Raising a lower bound with dressed operators: two C–N σ bonds of diazirine with its C–N3 bond stretched to 1.60 Å

Diazirine (CH₂N₂, SMILES C1N=N1, with its heavy atoms numbered from the left), with its C–N3 bond stretched from 1.44 to 1.60 Å. Bond lengths in Å: C–N2 1.45. We keep 4 electrons in 4 localized RHF/6-31G* orbitals, and freeze the other 18. Filled in the mean field: 1 = σ(C–N3), 2 = σ(C–N2). Empty: 3 = σ*(C–N3), 4 = σ*(C–N2).

Let a_p and b_p remove an up and a down electron from orbital p, and E_pq = a_p†a_q + b_p†b_q. Then H = Σ h_pq E_pq + ½ Σ (pq|rs) (E_pq E_rs − δ_qr E_ps) is defined by these rounded integrals, with h_pq = h_qp and (pq|rs) = (qp|rs) = (rs|pq). Any others are set to zero. That can drop small repulsion integrals, apart from their mean field, which we add to h. With that and the rounding, this H is only a model of the active space. Energies are in millihartree.
h11 = −2058, h22 = −2332, h33 = −1518, h44 = −1449, h12 = −251, h13 = −58, h14 = −49, h23 = −87, h24 = −15, h34 = −32
(11|11) = 604, (11|22) = 422, (11|33) = 574, (11|44) = 424, (22|22) = 708, (22|33) = 445, (22|44) = 639, (33|33) = 591, (33|44) = 453, (44|44) = 628
(12|12) = 21, (13|13) = 164, (14|14) = 20, (23|23) = 18, (24|24) = 166, (34|34) = 23
(11|12) = 30, (11|13) = −43, (11|14) = 44, (11|23) = 11, (11|24) = 35, (11|34) = 11, (22|12) = 24, (22|13) = 57, (22|14) = −10, (22|23) = 45, (22|24) = −41, (22|34) = 32, (33|12) = 22, (33|13) = −12, (33|14) = 36, (33|23) = 14, (33|24) = 59, (33|34) = 19, (44|12) = 19, (44|13) = 62, (44|14) = −10, (44|23) = 34, (44|24) = −35, (44|34) = 30
(12|13) = −21, (12|14) = 13, (12|23) = 12, (12|24) = −25, (12|34) = 9, (13|14) = −19, (13|23) = 8, (13|24) = 57, (13|34) = 30, (14|23) = 8, (14|34) = 9, (23|34) = 16, (24|34) = 16

E₀ is the lowest energy of this finite-basis H for 4 electrons with total spin 0. ⟨H⟩ is linear in the moments γ_pq = ⟨E_pq⟩ and Γ(pq|rs) = ⟨E_pq E_rs⟩ − δ_qr γ_ps, the spin-free one- and two-electron reduced density matrices (RDMs). As H is real, we can take the state to be real, with γ_pq = γ_qp and Γ(pq|rs) = Γ(rs|pq) = Γ(qp|sr). Minimizing ⟨H⟩ over all values of the moments that meet a chosen set of necessary conditions is a semidefinite program, and gives a lower bound (the variational 2-RDM method, or bootstrap).

Our operators are the excitations E_pq, the triplet excitations M_pq = √6 b_p†a_q, the singlet pairs S_pq = b_q a_p + b_p a_q, the triplet pairs T_pq = √6 a_q a_p, the hole pairs S† and T†, and c_p = √2 a_p and c†. The square roots only clear fractions. Averaging a state over all directions of its spin leaves γ and Γ unchanged, so we always do so, for trial states too. Then γ and Γ determine the averages of our operators' products. Normal ordering gives
⟨E_pq†E_rs⟩ = δ_pr γ_qs + Γ(qp|rs)
⟨S_pq†S_rs⟩ = Γ(pr|qs) + Γ(ps|qr)
For holes, add 2δ_pq w_rs + 2δ_rs w_pq − δ_ps w_rq − δ_rq w_ps to each Γ(pq|rs), where w = δ − γ.

The N-representability conditions that we impose are:
- Sum rules, two for the number of electrons and one for the total spin: Σ γ_pp = 4, Σ_r Γ(pq|rr) = 3γ_pq and Σ_r Γ(pr|rq) = 0.
- Box bounds: 0 ≤ γ_pp ≤ 2, 0 ≤ Γ(pp|qq) ≤ 4, and any other γ is within ±1 and Γ within ±2.
- ⟨A†A⟩ ≥ 0 for each single operator A above.
- The square O†O has ⟨O†O⟩ ≥ 0 for every real combination O of the operators in a chosen basis, so that their moment matrix ⟨A†B⟩ is positive semidefinite. It has a block for each type of operator, and the constant 1 counts as type E. Complete blocks give the P (S, T), Q (S†, T†) and G (E, M) conditions.

This H is small enough to diagonalize, so we do that first. To make a trial state, we take the main kets of the exact lowest state, and optimize and round their amplitudes. This trial state, which we don't normalize, gives an upper bound. In its kets, pq creates the singlet pair a_p†b_q† + a_q†b_p†, and pp creates a_p†b_p†.
ψ = 500|11 22⟩ − 71|22 33⟩ − 49|11 44⟩ + 12|22 34⟩ − 9|12 33⟩ − 9|13 24⟩ + 8|12 34⟩ + 8|33 44⟩ − 7|12 44⟩ − 6|22 44⟩ − 5|11 33⟩ + 4|11 23⟩ + 4|14 22⟩ + 3|11 34⟩
Its energy is U ≈ −5868.223, and its correlation energy, counted from its first ket, is 46. The orbitals hold 1.95, 1.98, 0.05 and 0.02 electrons. By the gap we mean U minus the lower bound, and by a gain or loss a rise or fall of the lower bound. We also solve with complete blocks beforehand, and use that bound and E₀ to judge our progress and decide when to stop.

We start with these operators in the basis:
Complete blocks: M, S, T, T†
The bound is then −5923.3.

The solver's cost grows with the size of the moment matrix, so here we add dressed operators: fixed combinations of up to 6 terms, each of which takes only one row. To find candidates, we take the matrix that each block would have if it were complete, as 1 − θ times its value at the minimizer plus θ times its value in ψ. We search it for small submatrices with a negative eigenvalue, and round the lowest eigenvectors of the most promising. There are three ways to use each: imposing only its own square, adding it to the basis as one operator, so that it can mix with the others in its block, and adding each of its terms separately. Each way includes the one before. At each step we try each candidate as one operator, and keep the one that gains most. Afterwards we compare the three ways for the winner and a random sample of the others. Choices are made before rounding, and ties or very near ties are broken arbitrarily. Gains, losses and computed bounds follow from the rounded gaps, so a very small gain or loss shows as zero. Moments, matrix entries, weights and other diagnostics are each rounded from unrounded values, so they can disagree in the last digits, or show as zero when small. Numbers are computed in floating point unless they are called proved. Proved bounds are rounded outwards, and the windows between them come from the printed numbers, as do percentages. By the minimizer we mean the optimal moments, taken near their analytic centre if they aren't unique.

The dual solution is a certificate: it writes ⟨H⟩ as the bound plus nonnegative terms, such as weighted squares. A term's slack is its value in ψ, so the slacks add up to the gap and show where the bound, or ψ, falls short. In a tight certificate, an operator's square can therefore have a large weight only if the operator nearly annihilates ψ. A certificate's split into squares isn't unique, so squares that we quote in different places can come from different splits. If a square averages to −v at the minimizer, forcing it up to zero should raise the bound by about kv²/2, where k is its stiffness. A new operator often gains more than that, since it allows other squares too. One extra solve gives the stiffness of every square: 1/k = gᵀ(∇²Φ)⁻¹g, where g is the gradient of that average with respect to the independent moments, and Φ = −μ Σ log det is the interior-point solver's barrier, summed over the blocks and scalar inequalities, at the central path's point with μ = gap/200.

Step 1. The gap is 55.1. We try 7 candidates, and show 6.
Terms with most slack, taking at most one from each block: the square of M14 − 0.89 M23 + 0.66 M24 − 0.56 M13 + … with weight 55 has 16; the square of S44 − 0.94 S24 + 0.23 S33 + 0.19 S22 + … with weight 101 has 5; the square of T14 − 0.89 T23 − 0.82 T24 + 0.82 T13 + … with weight 26 has 4.3.
The minimizer has Γ(13|24) = −0.72 (−0.10 in ψ; coefficient 114 in ⟨H⟩, counting every term with this moment), γ22 = 1.93, γ33 = 0.07, γ44 = 0.07, Γ(13|31) = 0.00, Γ(13|42) = 0.00, Γ(24|24) = −0.36 and Γ(24|42) = 0.00. For O = E13 + 0.5 E24 + 0.4 E42,
⟨O†O⟩ = [γ33 + Γ(13|31)] + 0.25[γ44 + Γ(24|42)] + 0.16[γ22 + Γ(24|42)] + Γ(13|42) + 0.8Γ(13|24) + 0.4Γ(24|24) = 0.07 + 0.02 + 0.31 + 0.00 − 0.58 − 0.14 = −0.32, against 0.23 in ψ.
θ | O | ⟨O†O⟩ | in ψ | k | kv²/2 | gain from its square | as one operator | as separate terms
0 | E13 + E24 + 0.5 E31 + 0.5 E42 | −1.0 | 0.44 | 56 | 28 | 25.7 | 25.7 | 44.2
0 | E24 + 0.3 E31 + 0.2 E42 | −0.25 | 0.14 | 810 | 25 | 21.6 | 21.6 | 36.3
0.7 | E13 + E24 + 0.3 E31 + 0.3 E42 | −0.81 | 0.074 | 170 | 56 | 40.4 | 40.4 | 44.2
0 | E13 + 0.5 E24 + 0.4 E42 | −0.32 | 0.23 | 460 | 24 | 19.5 | 19.5 | 27.1
0 | S11† + S22† + 0.19 S44† + 0.18 S33† − 0.02 S34† | −0.0016 | 0.032 | 460 | <0.1 | 0.0 | 0.0 | 0.0
0 | S22† + 0.5 S11† + 0.19 S44† + 0.09 S33† | −0.00082 | 0.032 | 1300 | <0.1 | 0.0 | 0.0 | 0.0
We keep E13 + E24 + 0.3 E31 + 0.3 E42. To see why E13 and E31 go together, note that E13|22 33⟩ = E31|11 22⟩. These kets have amplitudes −71 and 500 in ψ, so they cancel in E13 + 0.14 E31. Its square averages to 0.0071 in ψ, against 0.046 for E13 alone.

Step 2. The gap is 14.68. We try 9 candidates, and show 5.
Terms with most slack: the square of E13 + E24 + 0.3 E31 + 0.3 E42 with weight 75 has 5.6; the square of M21 − 0.74 M33 − 0.42 M44 + 0.35 M24 + … with weight 72 has 4.2.
The off-diagonal moments that lower the minimizer's energy most, relative to ψ, are Γ(24|24) = −0.23 (−0.19 in ψ; coefficient 166 in ⟨H⟩), Γ(13|24) = −0.14 (−0.10 in ψ; coefficient 114 in ⟨H⟩), Γ(11|24) = −0.012 (0.000 in ψ; coefficient 70 in ⟨H⟩) and Γ(24|33) = −0.007 (0.000 in ψ; coefficient 118 in ⟨H⟩).
The minimizer has Γ(22|22) = 1.943 (1.972 in ψ), γ22 = 1.967, γ44 = 0.03, Γ(24|24) = −0.23 and Γ(44|44) = 0.03. For O = S22† + 0.1 S44†,
⟨O†O⟩ = [4 − 4γ22 + 2Γ(22|22)] + 0.01[4 − 4γ44 + 2Γ(44|44)] + 0.4Γ(24|24) = 0.018 + 0.039 − 0.092 = −0.035, against 0.0007 in ψ.
θ | O | ⟨O†O⟩ | in ψ | k | kv²/2 | gain from its square | as one operator | as separate terms
0 | E11 − E22 + 0.7 E33 − 0.7 E44 + 0.3 E21 | −0.074 | 0.016 | 600 | 1.6 | 2.16 | 2.16 | 2.53
0.7 | E13 + E24 + 0.2 E31 + 0.16 E42 − 0.04 E41 | −0.045 | 0.0023 | 3300 | 3.3 | 3.05 | 3.74 | 4.37
0.7 | E24 + 0.8 E13 + 0.17 E31 + 0.15 E42 | −0.033 | 0.0039 | 5000 | 2.7 | 2.65 | 3.43 | 3.74
0 | S22† + 0.9 S11† + 0.1 S33† − 0.1 S34† + 0.1 S44† | −0.093 | 0.010 | 690 | 3.0 | 2.03 | 2.03 | 3.31
0 | S22† + 0.1 S44† | −0.035 | 0.0007 | 3300 | 2.0 | 2.53 | 2.53 | 2.58
We keep E13 + E24 + 0.2 E31 + 0.16 E42 − 0.04 E41. Note that E24|11 44⟩ = E42|11 22⟩. These kets have amplitudes −49 and 500 in ψ, so they cancel in E24 + 0.098 E42. Its square averages to 0.0057 in ψ, against 0.025 for E24 alone.

Step 3. The gap is 10.94. We try 8 candidates, and show 6.
The minimizer has Γ(11|11) = 1.918 (1.949 in ψ), γ11 = 1.944, γ33 = 0.06, Γ(13|13) = −0.300 and Γ(33|33) = 0.05. For O = S11† + 0.15 S33†,
⟨O†O⟩ = [4 − 4γ11 + 2Γ(11|11)] + 0.0225[4 − 4γ33 + 2Γ(33|33)] + 0.6Γ(13|13) = 0.060 + 0.087 − 0.180 = −0.033, against 0.0053 in ψ.
θ | O | ⟨O†O⟩ | in ψ | k | kv²/2 | gain from its square | as one operator | as separate terms
0 | E11 − E22 + 0.8 E33 − 0.7 E44 | −0.084 | 0.017 | 520 | 1.8 | 2.42 | 2.43 | 2.74
0.7 | E11 − E22 + 0.9 E33 − 0.9 E44 + 0.4 E21 | −0.10 | 0.009 | 420 | 2.1 | 3.03 | 3.09 | 3.28
0.7 | E11 − E22 + 0.9 E33 − 0.8 E44 | −0.090 | 0.014 | 470 | 1.9 | 2.64 | 2.65 | 2.74
0 | S22† + 0.1 S44† | −0.039 | 0.0007 | 3000 | 2.3 | 2.87 | 2.87 | 3.06
0.7 | S11† + S22† + 0.2 S33† + 0.12 S44† − 0.06 S34† | −0.12 | 0.009 | 350 | 2.5 | 2.00 | 2.00 | 3.57
0 | S11† + 0.15 S33† | −0.033 | 0.0053 | 1900 | 1.0 | 1.49 | 1.49 | 1.50
We keep E11 − E22 + 0.9 E33 − 0.9 E44 + 0.4 E21. The sum E22 + E44 counts the electrons in σ(C–N2) and σ*(C–N2) together, and that number fluctuates much less than its parts: its variance is 0.0034 in ψ, against 0.044 for E44 alone.

Step 4. The gap is 7.85. We try 10 candidates, and show 5.
Off the diagonal, the energy is lowered most by Γ(13|24) = −0.16 (−0.10 in ψ; coefficient 114 in ⟨H⟩), Γ(13|13) = −0.305 (−0.277 in ψ; coefficient 164 in ⟨H⟩) and Γ(24|24) = −0.220 (−0.194 in ψ; coefficient 166 in ⟨H⟩).
The minimizer has Γ(13|42) = 0.049 (0.025 in ψ; coefficient 114 in ⟨H⟩), γ11 = 1.95, γ33 = 0.055, γ44 = 0.029, Γ(13|13) = −0.31, Γ(13|24) = −0.16, Γ(13|31) = −0.001 and Γ(24|42) = −0.001. For O = E13 − 0.8 E24 + 0.1 E31,
⟨O†O⟩ = [γ33 + Γ(13|31)] + 0.64[γ44 + Γ(24|42)] + 0.01[γ11 + Γ(13|31)] − 1.6Γ(13|42) + 0.2Γ(13|13) − 0.16Γ(13|24) = 0.054 + 0.018 + 0.019 − 0.078 − 0.062 + 0.026 = −0.023, against 0.0027 in ψ.
θ | O | ⟨O†O⟩ | in ψ | k | kv²/2 | gain from its square | as one operator | as separate terms
0.7 | E24 − 0.7 E13 + 0.06 E42 − 0.05 E31 | −0.022 | 0.0005 | 4700 | 1.1 | 1.44 | 2.01 | 2.19
0.7 | E24 − 0.4 E13 + 0.08 E42 | −0.015 | 0.0004 | 11000 | 1.2 | 1.64 | 2.10 | 2.19
0 | E13 − 0.8 E24 + 0.1 E31 | −0.023 | 0.0027 | 3200 | 0.85 | 1.02 | 1.85 | 2.19
0.7 | S11† + S22† + 0.16 S33† + 0.1 S44† − 0.06 S34† | −0.038 | 0.0007 | 210 | 0.15 | 0.15 | 0.15 | 0.50
0 | S22† + 0.1 S44† + 0.02 S33† | −0.0056 | 0.00076 | 6600 | 0.10 | 0.24 | 0.24 | 0.35
We keep E24 − 0.4 E13 + 0.08 E42. Since E13 takes an electron from the nearly empty σ*(C–N3), it nearly annihilates ψ, and its square averages to only 0.046 there.

Step 5. The gap is 5.75. We try 11 candidates, and show 6.
Terms with most slack: the square of M33 + 0.85 M44 − 0.75 M21 + 0.65 M22 + … with weight 46 has 1.5; the square of S24 + 0.76 S44 + 0.73 S33 + 0.66 S13 + … with weight 33 has 0.7.
Off the diagonal, the energy is lowered most by γ12 = 0.018 (0.011 in ψ; coefficient −502 in ⟨H⟩), Γ(13|13) = −0.296 (−0.277 in ψ; coefficient 164 in ⟨H⟩), Γ(24|24) = −0.211 (−0.194 in ψ; coefficient 166 in ⟨H⟩) and Γ(11|24) = −0.04 (0.00 in ψ; coefficient 70 in ⟨H⟩).
The minimizer has Γ(12|43) = −0.040 (−0.025 in ψ; coefficient 18 in ⟨H⟩) and Γ(34|43) = −0.007 (0.002 in ψ; coefficient 23 in ⟨H⟩). For A = E34, B = E12 and C = E43,
⟨A†A⟩ = γ44 + Γ(34|43) = 0.023
⟨A†B⟩ = Γ(12|43) = −0.040, ⟨B†B⟩ = γ22 + Γ(12|21) = 0.054
⟨A†C⟩ = Γ(34|34) = 0.020, ⟨B†C⟩ = Γ(12|34) = −0.007, ⟨C†C⟩ = γ33 + Γ(34|43) = 0.05
So O = A + 0.6B − 0.3C has ⟨O†O⟩ = −0.011, against 0.017 in ψ.
θ | O | ⟨O†O⟩ | in ψ | k | kv²/2 | gain from its square | as one operator | as separate terms
0 | E34 + 0.6 E12 − 0.3 E43 | −0.011 | 0.017 | 2400 | 0.15 | 0.10 | 0.33 | 1.01
0.7 | E11 − E22 + E33 − 0.9 E44 − 0.4 E12 − 0.4 E43 | −0.018 | 0.0037 | 2200 | 0.36 | 0.45 | 0.62 | 1.15
0.7 | E24 − 0.3 E13 + 0.3 E14 + 0.3 E23 + 0.08 E42 | −0.0028 | 0.00040 | 21000 | 0.08 | 0.09 | 0.33 | 0.80
0 | E34 − 0.6 E21 − 0.6 E43 + 0.5 E12 + 0.2 E33 | −0.022 | 0.017 | 960 | 0.23 | 0.19 | 0.35 | 1.39
0.7 | S11† + S22† + 0.2 S33† + 0.1 S44† − 0.06 S34† | −0.093 | 0.0095 | 240 | 1.0 | 0.77 | 0.77 | 1.24
0.7 | S22† + 0.8 S11† + 0.14 S33† + 0.1 S44† | −0.065 | 0.0063 | 390 | 0.82 | 0.61 | 0.61 | 0.89
We keep S11† + S22† + 0.2 S33† + 0.1 S44† − 0.06 S34†. Note that S22†|11 44⟩ = S44†|11 22⟩. These kets have amplitudes −49 and 500 in ψ, so they cancel in S22† + 0.098 S44†. Its square averages to 0.00071 in ψ, against 0.039 for S22† alone.

Step 6. The gap is 4.98. We try 11 candidates, and show 6.
The minimizer has Γ(22|22) = 1.962 (1.972 in ψ) and Γ(12|32) = −0.005 (0.000 in ψ; coefficient 24 in ⟨H⟩). For A = S22†, B = S13† and C = S44†,
⟨A†A⟩ = 4 − 4γ22 + 2Γ(22|22) = 0.044
⟨A†B⟩ = 2Γ(12|32) = −0.009, ⟨B†B⟩ = 2 − γ11 − γ33 + Γ(11|33) + Γ(13|31) = 0.004
⟨A†C⟩ = 2Γ(24|24) = −0.422, ⟨B†C⟩ = 2Γ(14|34) = 0.00, ⟨C†C⟩ = 4 − 4γ44 + 2Γ(44|44) = 3.93
So O = A + 0.7B + 0.1C has ⟨O†O⟩ = −0.012, against 0.0040 in ψ.
θ | O | ⟨O†O⟩ | in ψ | k | kv²/2 | gain from its square | as one operator | as separate terms
0 | E34 − 0.9 E21 + 0.7 E12 − 0.7 E43 + 0.2 E33 | −0.044 | 0.022 | 440 | 0.43 | 0.39 | 0.50 | 1.59
0 | E34 − 0.9 E21 + 0.8 E12 − 0.7 E43 | −0.042 | 0.027 | 370 | 0.33 | 0.29 | 0.51 | 1.34
0.7 | E24 − 0.3 E13 + 0.3 E14 + 0.3 E23 + 0.08 E42 + 0.05 E33 | −0.0045 | 0.00062 | 19000 | 0.19 | 0.20 | 0.39 | 0.85
0 | S22† + 0.7 S13† + 0.1 S44† | −0.012 | 0.0040 | 780 | 0.06 | 0.06 | 0.12 | 0.16
0.7 | S22† + 0.4 S13† + 0.2 S23† − 0.1 S11† + 0.1 S44† | −0.015 | 0.0014 | 2500 | 0.28 | 0.26 | 0.29 | 0.64
0 | S22† − 0.2 S11† + 0.1 S44† | −0.0077 | 0.0015 | 7000 | 0.21 | 0.23 | 0.23 | 0.43
We keep E34 − 0.9 E21 + 0.8 E12 − 0.7 E43. Since E43 takes an electron from the nearly empty σ*(C–N3), it nearly annihilates ψ, and its square averages to only 0.048 there.

Step 7. The gap is 4.47. We try 9 candidates, and show 5.
The minimizer has Γ(12|12) = 0.016 (0.006 in ψ; coefficient 21 in ⟨H⟩) and Γ(22|22) = 1.958 (1.972 in ψ). For A = S22†, B = S11†, C = S33† and D = S44†,
⟨A†A⟩ = 4 − 4γ22 + 2Γ(22|22) = 0.038
⟨A†B⟩ = 2Γ(12|12) = 0.032, ⟨B†B⟩ = 4 − 4γ11 + 2Γ(11|11) = 0.086
⟨A†C⟩ = 2Γ(23|23) = −0.094, ⟨B†C⟩ = 2Γ(13|13) = −0.58, ⟨C†C⟩ = 4 − 4γ33 + 2Γ(33|33) = 3.88
⟨A†D⟩ = 2Γ(24|24) = −0.419, ⟨B†D⟩ = 2Γ(14|14) = −0.08, ⟨C†D⟩ = 2Γ(34|34) = 0.02, ⟨D†D⟩ = 4 − 4γ44 + 2Γ(44|44) = 3.93
So O = A − 0.7B − 0.1C + 0.1D has ⟨O†O⟩ = −0.022, against 0.0018 in ψ.
θ | O | ⟨O†O⟩ | in ψ | k | kv²/2 | gain from its square | as one operator | as separate terms
0 | E24 + 0.5 E23 + 0.4 E14 + 0.1 E33 + 0.1 E42 + 0.04 E31 | −0.0083 | 0.0018 | 8700 | 0.30 | 0.25 | 0.51 | 1.08
0 | S22† + 0.4 S13† − 0.3 S11† + 0.3 S23† + 0.1 S44† | −0.024 | 0.0057 | 1600 | 0.46 | 0.30 | 0.37 | 0.87
0.7 | S11† − S22† − 0.3 S12† + 0.14 S33† − 0.1 S44† − 0.06 S34† | −0.040 | 0.0016 | 680 | 0.54 | 0.43 | 0.49 | 1.03
0.7 | S22† + 0.3 S12† + 0.1 S44† | −0.012 | 0.0003 | 8100 | 0.58 | 0.56 | 0.71 | 0.76
0 | S22† − 0.7 S11† − 0.1 S33† + 0.1 S44† | −0.022 | 0.0018 | 1700 | 0.41 | 0.34 | 0.47 | 0.96
We keep S22† + 0.3 S12† + 0.1 S44†.

Step 8. The gap is 3.76. We try 12 candidates, and show 5.
Slack in each block or other part of the certificate, leaving out any that rounds to zero: E 1.33, M 1.54, S 0.37, S† 0.02, T 0.25, T† 0.25.
Off the diagonal, the energy is lowered most by Γ(13|24) = −0.134 (−0.102 in ψ; coefficient 114 in ⟨H⟩), Γ(11|24) = −0.04 (0.00 in ψ; coefficient 70 in ⟨H⟩) and γ12 = 0.016 (0.011 in ψ; coefficient −502 in ⟨H⟩).
The minimizer has Γ(11|11) = 1.939 (1.949 in ψ) and Γ(13|13) = −0.290 (−0.277 in ψ; coefficient 164 in ⟨H⟩). For A = S11†, B = S33† and C = S34†,
⟨A†A⟩ = 4 − 4γ11 + 2Γ(11|11) = 0.0932
⟨A†B⟩ = 2Γ(13|13) = −0.580, ⟨B†B⟩ = 4 − 4γ33 + 2Γ(33|33) = 3.88
⟨A†C⟩ = 2Γ(13|14) = 0.142, ⟨B†C⟩ = −2γ34 + 2Γ(33|34) = 0.01, ⟨C†C⟩ = 2 − γ33 − γ44 + Γ(33|44) + Γ(34|43) = 1.93
So O = A + 0.15B − 0.07C has ⟨O†O⟩ = −0.0041, against 0.0018 in ψ.
θ | O | ⟨O†O⟩ | in ψ | k | kv²/2 | gain from its square | as one operator | as separate terms
0 | E24 + 0.8 E23 + 0.3 E13 + 0.1 E31 + 0.1 E42 | −0.013 | 0.0025 | 4200 | 0.35 | 0.26 | 0.45 | 0.53
0 | E23 + 0.9 E24 + 0.1 E42 | −0.0072 | 0.0033 | 3000 | 0.08 | 0.07 | 0.37 | 0.53
0 | E13 − E14 − 0.6 E24 + 0.14 E31 − 0.05 E41 | −0.016 | 0.0027 | 1600 | 0.20 | 0.17 | 0.40 | 0.48
0 | S11† − 0.7 S22† + 0.4 S24† + 0.13 S33† − 0.1 S34† − 0.06 S44† | −0.017 | 0.0092 | 1100 | 0.16 | 0.14 | 0.20 | 0.34
0 | S11† + 0.15 S33† − 0.07 S34† | −0.0041 | 0.0018 | 12000 | 0.10 | 0.15 | 0.20 | 0.26
We keep E24 + 0.8 E23 + 0.3 E13 + 0.1 E31 + 0.1 E42.

Step 9. The gap is 3.31. We try 9 candidates, and show 5.
Terms with most slack: the square of M22 − 0.97 M33 + 0.76 M14 − 0.51 M44 + … with weight 20 has 0.8; the square of E24 + 0.78 E21 + 0.69 E11 − 0.69 E22 + … with weight 65 has 0.8; the square of S24 + 0.78 S13 + 0.59 S33 + 0.56 S44 + … with weight 21 has 0.17.
θ | O | ⟨O†O⟩ | in ψ | k | kv²/2 | gain from its square | as one operator | as separate terms
0 | E21 − E34 − 0.7 E12 + 0.7 E43 − 0.3 E33 + 0.2 E44 | −0.0059 | 0.023 | 4100 | 0.07 | 0.05 | 0.22 | 0.61
0.7 | E24 + 0.5 E14 − 0.3 E13 + 0.08 E42 | −0.0028 | 0.00041 | 24000 | 0.09 | 0.08 | 0.39 | 0.52
0 | S11† − 0.2 S22† + 0.15 S33† + 0.1 S14† − 0.06 S34† | −0.0086 | 0.0013 | 6700 | 0.25 | 0.19 | 0.21 | 0.32
0.7 | S11† − 0.5 S22† + 0.14 S33† − 0.04 S34† − 0.03 S44† | −0.010 | 0.0004 | 4200 | 0.21 | 0.15 | 0.19 | 0.31
0.7 | S11† − 0.2 S22† + 0.14 S33† − 0.05 S34† | −0.0078 | 0.00035 | 7500 | 0.23 | 0.19 | 0.20 | 0.31
We keep E24 + 0.5 E14 − 0.3 E13 + 0.08 E42.

Step 10. The gap is 2.919. We try 9 candidates, and show 4.
The minimizer has Γ(11|11) = 1.940 (1.949 in ψ) and Γ(12|12) = 0.014 (0.006 in ψ; coefficient 21 in ⟨H⟩). For A = S11†, B = S22†, C = S33† and D = S34†,
⟨A†A⟩ = 4 − 4γ11 + 2Γ(11|11) = 0.0833
⟨A†B⟩ = 2Γ(12|12) = 0.028, ⟨B†B⟩ = 4 − 4γ22 + 2Γ(22|22) = 0.039
⟨A†C⟩ = 2Γ(13|13) = −0.567, ⟨B†C⟩ = 2Γ(23|23) = −0.083, ⟨C†C⟩ = 4 − 4γ33 + 2Γ(33|33) = 3.89
⟨A†D⟩ = 2Γ(13|14) = 0.101, ⟨B†D⟩ = 2Γ(23|24) = 0.08, ⟨C†D⟩ = −2γ34 + 2Γ(33|34) = 0.01, ⟨D†D⟩ = 2 − γ33 − γ44 + Γ(33|44) + Γ(34|43) = 1.94
So O = A − 0.3B + 0.14C − 0.04D has ⟨O†O⟩ = −0.0087, against 0.0014 in ψ.
θ | O | ⟨O†O⟩ | in ψ | k | kv²/2 | gain from its square | as one operator | as separate terms
0 | E24 − 0.2 E21 + 0.2 E33 + 0.1 E42 + 0.07 E31 − 0.02 E32 | −0.0030 | 0.0051 | 12000 | 0.054 | 0.044 | 0.316 | 0.717
0.7 | E24 − 0.6 E13 − 0.4 E23 + 0.07 E42 − 0.02 E31 + 0.01 E22 | −0.0022 | 0.00073 | 35000 | 0.085 | 0.070 | 0.154 | 0.235
0 | S11† − 0.9 S22† + 0.2 S14† + 0.1 S33† − 0.06 S44† | −0.014 | 0.010 | 850 | 0.083 | 0.050 | 0.114 | 0.249
0 | S11† − 0.3 S22† + 0.14 S33† − 0.04 S34† | −0.0087 | 0.0014 | 4400 | 0.17 | 0.128 | 0.146 | 0.234
We keep E24 − 0.2 E21 + 0.2 E33 + 0.1 E42 + 0.07 E31 − 0.02 E32.

Step 11. The gap is 2.603. We try 11 candidates, and show 6.
The minimizer has γ12 = 0.0143 (0.0111 in ψ; coefficient −502 in ⟨H⟩). For A = S11†, B = S12† and C = S33†,
⟨A†A⟩ = 4 − 4γ11 + 2Γ(11|11) = 0.0838
⟨A†B⟩ = −2γ12 + 2Γ(11|12) = −0.0188, ⟨B†B⟩ = 2 − γ11 − γ22 + Γ(11|22) + Γ(12|21) = 0.017
⟨A†C⟩ = 2Γ(13|13) = −0.563, ⟨B†C⟩ = 2Γ(13|23) = 0.064, ⟨C†C⟩ = 4 − 4γ33 + 2Γ(33|33) = 3.89
So O = A + 0.5B + 0.14C has ⟨O†O⟩ = −0.0032, against 0.0014 in ψ.
θ | O | ⟨O†O⟩ | in ψ | k | kv²/2 | gain from its square | as one operator | as separate terms
0 | E24 − 0.1 E12 + 0.1 E42 + 0.06 E31 + 0.02 E11 − 0.02 E32 | −0.0015 | 0.0031 | 26000 | 0.029 | 0.021 | 0.230 | 0.608
0.7 | E11 − E22 + E33 − E44 − 0.4 E43 − 0.3 E12 | −0.0084 | 0.0031 | 2200 | 0.078 | 0.087 | 0.147 | 0.690
0 | S11† − 0.3 S22† + 0.14 S33† − 0.05 S34† | −0.0075 | 0.0014 | 4300 | 0.12 | 0.110 | 0.143 | 0.189
0.7 | S11† − 0.2 S22† − 0.2 S24† + 0.14 S33† − 0.05 S34† | −0.0090 | 0.00053 | 5200 | 0.21 | 0.173 | 0.179 | 0.223
0 | S11† + 0.5 S12† + 0.14 S33† | −0.0032 | 0.0014 | 5400 | 0.028 | 0.023 | 0.036 | 0.116
0 | S22† + 0.7 S13† − 0.4 S14† + 0.1 S44† | −0.010 | 0.0056 | 670 | 0.034 | 0.029 | 0.056 | 0.072
We keep E24 − 0.1 E12 + 0.1 E42 + 0.06 E31 + 0.02 E11 − 0.02 E32.

Step 12. The gap is 2.373. We try 7 candidates, and show 5.
The minimizer has Γ(12|32) = −0.004 (0.000 in ψ; coefficient 24 in ⟨H⟩) and Γ(24|24) = −0.202 (−0.194 in ψ; coefficient 166 in ⟨H⟩). For A = S22†, B = S13† and C = S44†,
⟨A†A⟩ = 4 − 4γ22 + 2Γ(22|22) = 0.0423
⟨A†B⟩ = 2Γ(12|32) = −0.0078, ⟨B†B⟩ = 2 − γ11 − γ33 + Γ(11|33) + Γ(13|31) = 0.008
⟨A†C⟩ = 2Γ(24|24) = −0.404, ⟨B†C⟩ = 2Γ(14|34) = 0.000, ⟨C†C⟩ = 4 − 4γ44 + 2Γ(44|44) = 3.93
So O = A + 0.7B + 0.1C has ⟨O†O⟩ = −0.0062, against 0.0040 in ψ.
θ | O | ⟨O†O⟩ | in ψ | k | kv²/2 | gain from its square | as one operator | as separate terms
0 | E11 − E22 + E33 − E44 + 0.5 E34 − 0.5 E43 | −0.0065 | 0.0061 | 4600 | 0.10 | 0.098 | 0.183 | 0.554
0 | S22† + 0.7 S13† + 0.1 S44† | −0.0062 | 0.0040 | 770 | 0.015 | 0.018 | 0.043 | 0.050
0.7 | S11† − 0.2 S22† + 0.14 S33† − 0.05 S34† | −0.0052 | 0.00035 | 6300 | 0.085 | 0.080 | 0.092 | 0.104
0 | S22† + 0.7 S13† − 0.3 S14† − 0.2 S11† + 0.1 S44† | −0.014 | 0.0050 | 600 | 0.059 | 0.060 | 0.067 | 0.142
0.7 | S22† − 0.4 S11† + 0.4 S13† − 0.1 S14† + 0.1 S44† − 0.04 S33† | −0.010 | 0.0015 | 1500 | 0.075 | 0.075 | 0.077 | 0.145
We keep E11 − E22 + E33 − E44 + 0.5 E34 − 0.5 E43. The sum E11 + E33 counts the electrons in σ(C–N3) and σ*(C–N3) together, and that number fluctuates much less than its parts: its variance is 0.0034 in ψ, against 0.084 for E33 alone.

Step 13. The gap is 2.190. We try 7 candidates, and show 6.
The minimizer has Γ(11|23) = 0.047 (0.031 in ψ; coefficient 22 in ⟨H⟩) and Γ(14|22) = 0.046 (0.031 in ψ; coefficient −20 in ⟨H⟩). For A = S13†, B = S24† and C = S12†,
⟨A†A⟩ = 2 − γ11 − γ33 + Γ(11|33) + Γ(13|31) = 0.0081
⟨A†B⟩ = Γ(12|34) + Γ(14|32) = −0.0066, ⟨B†B⟩ = 2 − γ22 − γ44 + Γ(22|44) + Γ(24|42) = 0.0071
⟨A†C⟩ = −γ23 + Γ(11|23) + Γ(12|31) = 0.0043, ⟨B†C⟩ = −γ14 + Γ(12|24) + Γ(14|22) = 0.0033, ⟨C†C⟩ = 2 − γ11 − γ22 + Γ(11|22) + Γ(12|21) = 0.013
So O = A + B − 0.5C has ⟨O†O⟩ = −0.0024, against 0.0075 in ψ.
θ | O | ⟨O†O⟩ | in ψ | k | kv²/2 | gain from its square | as one operator | as separate terms
0 | E21 − E34 − 0.8 E12 + 0.7 E43 + 0.2 E11 − 0.2 E22 | −0.0024 | 0.023 | 19000 | 0.055 | 0.042 | 0.090 | 0.300
0 | E21 − E34 − 0.7 E12 + 0.7 E43 − 0.24 E33 | −0.00068 | 0.023 | 19000 | 0.004 | 0.012 | 0.093 | 0.277
0 | S22† + 0.9 S13† + 0.8 S24† − 0.4 S12† − 0.2 S11† + 0.1 S44† | −0.010 | 0.0059 | 460 | 0.023 | 0.022 | 0.049 | 0.095
0 | S22† + 0.8 S13† + 0.6 S24† + 0.1 S44† | −0.0045 | 0.0041 | 580 | 0.006 | 0.007 | 0.019 | 0.035
0 | S13† + S24† − 0.5 S12† | −0.0024 | 0.0075 | 6400 | 0.018 | 0.015 | 0.026 | 0.026
0 | S22† + 0.7 S13† + 0.5 S24† − 0.1 S11† + 0.1 S44† | −0.0050 | 0.0029 | 770 | 0.010 | 0.011 | 0.028 | 0.095
We keep E21 − E34 − 0.7 E12 + 0.7 E43 − 0.24 E33.

With 13 dressed operators, the bound is −5870.320 and the gap is 2.097. We stop here to keep the program small. The operators' squares alone would leave a gap of 4.24, and their separate terms (22 operators) would leave 1.692.
For comparison, a greedy search with up to 13 plain operators picks these, with the gap after each: E24, E31 and E42 → 18.76; E13 → 10.94; S22† and S44† → 7.56; S11†, S33† and S34† → 5.71; E41 → 5.18; E21 and E43 → 4.75; S13† → 4.33.

Completing every block, which gives all of P, Q and G, would leave a gap of 1.617. Adding the T1 and T2 conditions as well, ⟨O†O + OO†⟩ ≥ 0 for every cubic O, would leave 0.131.

The sum-of-squares certificate for the conditions that we chose, rounded to rational numbers and verified in exact arithmetic, proves E₀ ≥ −5870.321. These are some of its main squares:
weight | operator | slack
80 | M13 + 0.17 M23 − 0.15 M44 − 0.14 M31 + … | 0.12
72 | E24 + 0.78 E11 − 0.78 E22 − 0.78 E44 + … | 0.31
64 | M44 + 0.87 M22 − 0.37 M23 + 0.26 M33 + … | 0.22
41 | S44 + 0.33 S34 + 0.3 S33 + 0.25 S24 + … | 0.11
35 | M24 + 0.17 M33 − 0.1 M42 − 0.09 M22 + … | 0.05
21 | M33 − 0.73 M22 − 0.59 M14 − 0.22 M23 + … | 0.23

With the trial state, we have proved −5870.321 ≤ E₀ ≤ −5868.223, a window of 2.098, or 4.6% of ψ's correlation energy. Our earlier diagonalization gave E₀ ≈ −5868.348, so the lower bound is off by 1.973 and the upper by 0.125.